Contact forces on a line: energy bounds for AABBC with masses 1 : 2 : 3

Particles on a continuous line, at zero total momentum, have H = Σpᵢ²/2mᵢ − Σgᵢⱼ δ(xᵢ − xⱼ), with ħ = 1, masses m_A = 1, m_B = 2 and m_C = 3, and couplings g_AA = 3, g_AB = 1, g_AC = 2, g_BB = 3 and g_BC = 1. Like particles are bosons. Bound the bottom E of the spectrum of AABBC, and test its stability.

Bounds given as decimals are rounded outwards (lower ones down, upper ones up), and decimal values of ε down. Percentages come from the printed numbers.

Pairs. If the kinetic energy is shared out as Σaᵢⱼpᵢⱼ², with pᵢⱼ conjugate to xᵢ − xⱼ, each attractive pair contributes at least −g²/4a. With μ the reduced mass, the naive a = 1/(8μ) drops the pairs' overall motion, and Hall and Post's a = (mᵢ + mⱼ)/(2μΣm) does not. Their optimized version also mixes spectators' momenta into each pᵢⱼ (particles are numbered alphabetically). Percentages are gaps to the best upper bound, relative to its size.
The attractive pairs AA, AB, AC, BB and BC get a = (1/4, 3/16, 1/6, 1/8, 5/48) and E ≥ −9 + 4 × (−4/3) + 2 × (−6) − 18 + 2 × (−12/5) = −737/15 (134%), or a = (2/9, 1/4, 8/27, 2/9, 25/108) and E ≥ −81/8 + 4 × (−1) + 2 × (−27/8) − 81/8 + 2 × (−27/25) = −829/25 (58%). With p₁₂ = (p₁ − p₂)/2, p₁₃ = (p₁ − p₃)/2 − (1/28)p₂ − (3/14)p₄ − (5/56)p₅, p₁₅ = (p₁ − p₅)/2 − (1/8)p₂ − (3/16)(p₃ + p₄), p₃₄ = (p₃ − p₄)/2 and p₃₅ = (p₃ − p₅)/2 − (2/19)(p₁ + p₂) + (3/38)p₄, the shares can be a = (0.55305, 0.17331, 0.31741, 0.39222, 0.14434), rounded down, and E ≥ −25.34 (21%).

Orderings. Cut space into the orderings of the particles, and split each contact's g into shares y and y′ for the two orderings that meet there. In one ordering, give the particles numbers u that step up by y from left to right. Completing the squares |∂ᵢΨ + 2mᵢuᵢΨ|², with Σmu shifted to 0, absorbs those shares and leaves the energy ε = −2[Σmu² − (Σmu)²/Σm], so E ≥ min ε. One choice is y = g/2. Another is Barta's, 2mᵢuᵢ = −∂ᵢ ln ψ for ψ = exp(−Σκᵢⱼ|xᵢ − xⱼ|) with κ = μg, and then ε is ψ's local energy. Mirror images are counted together.
Here κ = 3/2 (AA), 2/3 (AB), 3/2 (AC), 3 (BB) and 6/5 (BC).
ordering | ε for y = g/2 | 2mu from ψ | its ε
AABBC | −289/9 | −13/3, −4/3, −43/15, 47/15, 27/5 | −19.65
AABCB | −124/9 | −13/3, −4/3, −43/15, 3, 83/15 | −21.49
AACBB | −31 | −13/3, −4/3, 3/5, −7/15, 83/15 | −18.05
ABABC | −82/9 | −13/3, −21/5, 0, 47/15, 27/5 | −21.12
ABACB | −130/9 | −13/3, −21/5, 0, 3, 83/15 | −22.96
ABBAC | −31 | −13/3, −21/5, 9/5, 4/3, 27/5 | −20.36
ABBCA | −199/9 | −13/3, −21/5, 9/5, 12/5, 13/3 | −24.96
ABCAB | −118/9 | −13/3, −21/5, 0, 3, 83/15 | −25.96
ABCBA | −6 | −13/3, −21/5, 0, 21/5, 13/3 | −27.60
ACABB | −31 | −13/3, −12/5, 5/3, −7/15, 83/15 | −19.45
ACBAB | −94/9 | −13/3, −12/5, −9/5, 3, 83/15 | −23.32
BAABC | −27 | −83/15, −3, 0, 47/15, 27/5 | −19.47
BAACB | −319/9 | −83/15, −3, 0, 3, 83/15 | −21.31
BABAC | −154/9 | −83/15, −3, 9/5, 4/3, 27/5 | −18.72
BACAB | −22 | −83/15, −3, 0, 3, 83/15 | −24.31
BBAAC | −499/9 | −83/15, 7/15, −5/3, 4/3, 27/5 | −14.85
Halving is limited by BBAAC, where u = (0, 3/2, 2, 7/2, 9/2) and E ≥ −2[163/2 − 22²/9] = −499/9 (164%). Barta's choice is limited by ABCBA, and gives E ≥ −27.60 (32%).

Best shares. Maximizing min ε, with y + y′ ≥ g at each contact, is a convex problem, whose solution is rounded here. The last column compares its multipliers with the orderings' probabilities in the best one-term trial state, each rounded so that they add up to 1.
ordering | y | ε | probability
AABBC | 1.5, 0.044, 1.5, 0.146 | −21.07 | 0.074 / 0.074
AABCB | 1.5, 0.207, 1.032, 0.854 | −21.08 | 0.078 / 0.078
AACBB | 1.5, 0.848, −0.032, 1.5 | −21.07 | 0.107 / 0.116
ABABC | 1, 0.956, 0.852, 0.237 | −21.06 | 0.052 / 0.052
ABACB | 1.128, 0.793, 0.711, 0.763 | −21.07 | 0.058 / 0.054
ABBAC | 0.868, 1.5, 0.148, 0.555 | −21.08 | 0.063 / 0.063
ABBCA | 0.797, 1.5, 0.05, 1.445 | −21.08 | 0.104 / 0.091
ABCAB | 1.082, 0.838, 1.289, 0.09 | −21.07 | 0.063 / 0.056
ABCBA | 0.91, 0.95, 0.95, 0.91 | −21.06 | 0.045 / 0.038
ACABB | 1.561, 1.152, −0.552, 1.5 | −21.08 | 0.088 / 0.097
ACBAB | 1.517, 0.162, 1.552, 0.203 | −21.07 | 0.068 / 0.067
BAABC | 0, 1.5, 0.662, 0.324 | −21.08 | 0.037 / 0.038
BAACB | −0.128, 1.5, 0.621, 0.676 | −21.07 | 0.044 / 0.040
BABAC | 0.132, 1.646, 0.338, 0.483 | −21.06 | 0.042 / 0.047
BACAB | −0.082, 1.379, 1.379, −0.082 | −21.07 | 0.024 / 0.021
BBAAC | 1.5, −0.646, 1.5, 0.439 | −21.07 | 0.053 / 0.068
So E ≥ −21.08, and with six decimals in y, E ≥ −21.068 (0.46%, 0.1 s).

Upper bounds. The state exp(−Σ c × gap between neighbours) is continuous if each rate c depends only on the two groups that the gap separates, and an ordering then has weight Π1/c, as does its mirror image.
Barta's ψ has c = 13/3 (A|ABBC), 83/15 (B|AABC), 27/5 (C|AABB), 17/3 (AA|BBC), 128/15 (AB|ABC), 101/15 (AC|ABB), 76/15 (BB|AAC) and 128/15 (BC|AAB), and the weighted mean of its unrounded ε gives E ≤ −20.75. Rates (4.2, 5.7, 6, 5.9, 8.4, 7.1, 5.8, 8.7) give −20.908, and a sum of six such terms gives −20.971 (8.0 s).

Result. The same method bounds the fragments, whose energies are the break-up thresholds. For the whole cluster, −21.068 ≤ E ≤ −20.971. The thresholds obey E(AAC) + E(BB) ≥ −11.584, E(ABBC) ≥ −11.172, E(AABB) ≥ −10.886 and E(AABC) ≥ −10.356, and the rest are no lower than the last, so AABBC is stable by at least 9.3.